Bounds from closed walks for the attractive Hubbard model on the honeycomb lattice at n = 1

Spin-½ electrons move on an infinite two-dimensional lattice with sites A and B in each cell. Each cell's bonds, with the far end's cell offset in brackets, are A–B, B–A(1,0), B–A(0,1). Each site has three bonds.

  H = −Σ_bonds t T_ij + Σ_sites U d_i,

with T_ij = Σ_σ (c†_iσ c_jσ + h.c.), n_i = n_i↑ + n_i↓ and d_i = n_i↑ n_i↓. Here t = 1 and U = −2. There is n = 1 electron per site, and e is the ground-state energy per site. What do closed walks prove about e and ⟨d⟩?

Bounds are rounded outwards (lower ones down, upper ones up). Gaps come from the printed bounds.

The Langer–Mattis bound. The lattice is bipartite, with A on one side and B on the other, so averaging over particle–hole conjugation makes every ⟨n_iσ⟩ = ½. Then b_iσ = (2n_i,−σ − 1)c_iσ has {b, b†} = 1 and ⟨{c, b†}⟩ = 0, so c and b obey Pauli's principle as two orbitals would. Since d = (c†b + b†c)/4 + n_σ/2, H is quadratic in them apart from U/4 per site, and a level ε of the hopping matrix gives the block [[ε, −0.25], [−0.25, 0]] for each spin. Filling the negative levels gives
  e ≥ −0.5 − avg √(ε² + 0.25),
where avg is the mean over that matrix's spectrum. The Fermi sea in a staggered potential ±Δ, averaged over its sign, has ⟨d_i⟩ = ¼ + m_i², m_i being its staggered shift of ⟨n_i↑⟩. With |U|m² ≥ 2Δm − Δ²/|U|,
  e ≤ −0.5 + Δ²/2 − avg √(ε² + Δ²).

At wave vector k the levels solve ε² − 3 − 2 cos k₁ − 2 cos k₂ − 2 cos(k₁ − k₂) = 0. Let w count the walks of j steps to each site. Then Σw², averaged over the start, is M_2j = avg ε^2j.
  From A (and likewise B), by j:
    1: 1 on B(−1,0), B(0,−1), B. Σw² = 3.
    2: 3 on A; 1 on A(−1,0), A(−1,1), A(0,−1), A(0,1), A(1,−1), A(1,0). Σw² = 15.
    3: 5 on B(−1,0), B(0,−1), B; 2 on B(−1,−1), B(−1,1), B(1,−1); 1 on B(−2,0), B(−2,1), B(0,−2), B(0,1), B(1,−2), B(1,0). Σw² = 93.
    4: 15 on A; 8 on A(−1,0), A(−1,1), A(0,−1), A(0,1), A(1,−1), A(1,0); 2 on A(−2,1), A(−1,−1), A(−1,2), A(1,−2), A(1,1), A(2,−1); 1 on A(−2,0), A(−2,2), A(0,−2), A(0,2), A(2,−2), A(2,0). Σw² = 639.
    5: 31 on 3 sites; 18 on 3 sites; 11 on 6 sites; 3 on 6 sites; 2 on 3 sites; 1 on 6 sites. Σw² = 4653.
    6: 93 on A; 60 on 6 sites; 24 on 6 sites; 15 on 6 sites; 3 on 12 sites; 1 on 6 sites. Σw² = 35169.
So M_2 = 3, M_4 = 15, M_6 = 93, M_8 = 639, M_10 = 4653 and M_12 = 35169.

In x = ε², the square root has negative even derivatives and positive odd ones. So Gauss's quadrature overestimates its mean, and Radau's, with an extra node at x = 0, underestimates it.
  One Gauss node, at M_2: e ≥ −0.5 − √(3 + 0.25) ≥ −2.3028.
  One Radau node, at M_4/M_2 = 5 with weight M_2²/M_4 = 0.6, and Δ = 0.5: −0.5 + 0.125 − (0.4) × 0.5 − (0.6)√(5 + 0.25) gives e ≤ −1.9497.
More nodes are zeros of the orthogonal polynomials P_(j+1) = εP_j − a_j P_(j−1), with a_j = 3, 2, 3, 5/3, 44/15, 393/220. Each sum is of weight × square root, and its bound is certified from unrounded values.
  Gauss, to M_6: x² − 8x + 9 = 0 at 1.35425 and 6.64575; 0.68898 × 1.26659 + 0.31102 × 2.62598 ≈ 1.68939, so e ≥ −2.1894.
  Radau, to M_8, Δ = 0.35: 3x² − 29x + 52 = 0 at 2.37818 and 7.28849; 0.19231 × 0.35000 + 0.58792 × 1.58135 + 0.21977 × 2.72231 ≈ 1.59530, so e ≤ −2.0340.
  Gauss, to M_10: 5x³ − 63x² + 204x − 132 = 0 at 0.85976, 3.93308 and 7.80715; 0.49109 × 1.05345 + 0.36018 × 2.04526 + 0.14873 × 2.83851 ≈ 1.67617, so e ≥ −2.1762.
  Radau, to M_12, Δ = 0.24: 44x³ − 633x² + 2555x − 2524 = 0 at 1.46616, 4.84523 and 8.07498; 0.10381 × 0.24000 + 0.50615 × 1.23441 + 0.27609 × 2.21423 + 0.11395 × 2.85177 ≈ 1.58600, so e ≤ −2.0572.
Walks of 16 steps give −2.1732 ≤ e ≤ −2.0655, and of 24 steps give −2.1719 ≤ e ≤ −2.0709, and of 32 steps give −2.1717 ≤ e ≤ −2.0727, in <0.1 s. By Radau's rule the lower formula is at most −2.1715.

Anderson's bound instead spreads one cell of H − μN over equivalent terms of an operator h on the sites A01 B01 A02 B10 A11 B11, numbered from 1, and takes its lowest level over all particle numbers. Sites are named by position, so B10 is site B of cell (1,0). The best weights, at μ = −1, round to
  h = −1.99(T_12 + T_23 + T_45 + T_56)/4 − 1.01 T_25 − 4(d_2 + d_5)/2 + 2(n_2 + n_5)/2.
With 0, 1, 2, … electrons the lowest levels are about 0.00, −0.71, −1.93, −2.24, −2.584, −2.584, −2.584, −2.584, −2.584, −2.24, −1.93, −0.71, 0.00. The proved minimum gives e ≥ [−2.5836 − 1 × 2]/2 = −2.2918.
Below, U varies, and the best bounds' gap is relative to U/2 minus the upper bound.
U | Langer–Mattis | cluster | upper bound | gap
−0.5 | −1.7070 | −1.8609 | −1.6969 | 0.70%
−1 | −1.8510 | −1.9971 | −1.8220 | 2.2%
−2 | −2.1717 | −2.2918 | −2.0727 | 9.2%
−4 | −2.9101 | −2.9617 | −2.6739 | 35%
−8 | −4.6081 | −4.5579 | −4.3637 | 53%
The cluster is better at U = −8. At large |U| the two formulas tend to U/2 − 6/|U| and U/2 − 3/|U|.

Thus, at U = −2, −2.1717 ≤ e ≤ −2.0727. The lower bound comes from walks of 32 steps, by a separate certificate that is not shown. Since e is concave in U with slope ⟨d⟩, the chord to U = 0 gives ⟨d⟩ ≥ (−1.5755 + 2.0727)/2 ≥ 0.248, no better than the obvious ¼, and that to U = −8 gives ⟨d⟩ ≤ (−2.0727 + 4.5579)/6 ≤ 0.415. The bound −1.5755 at U = 0 is from the same Gauss rule. Uncertified, the lower formula's slope is 0.340, and a mean-field state with about the energy of the upper bound has 0.250.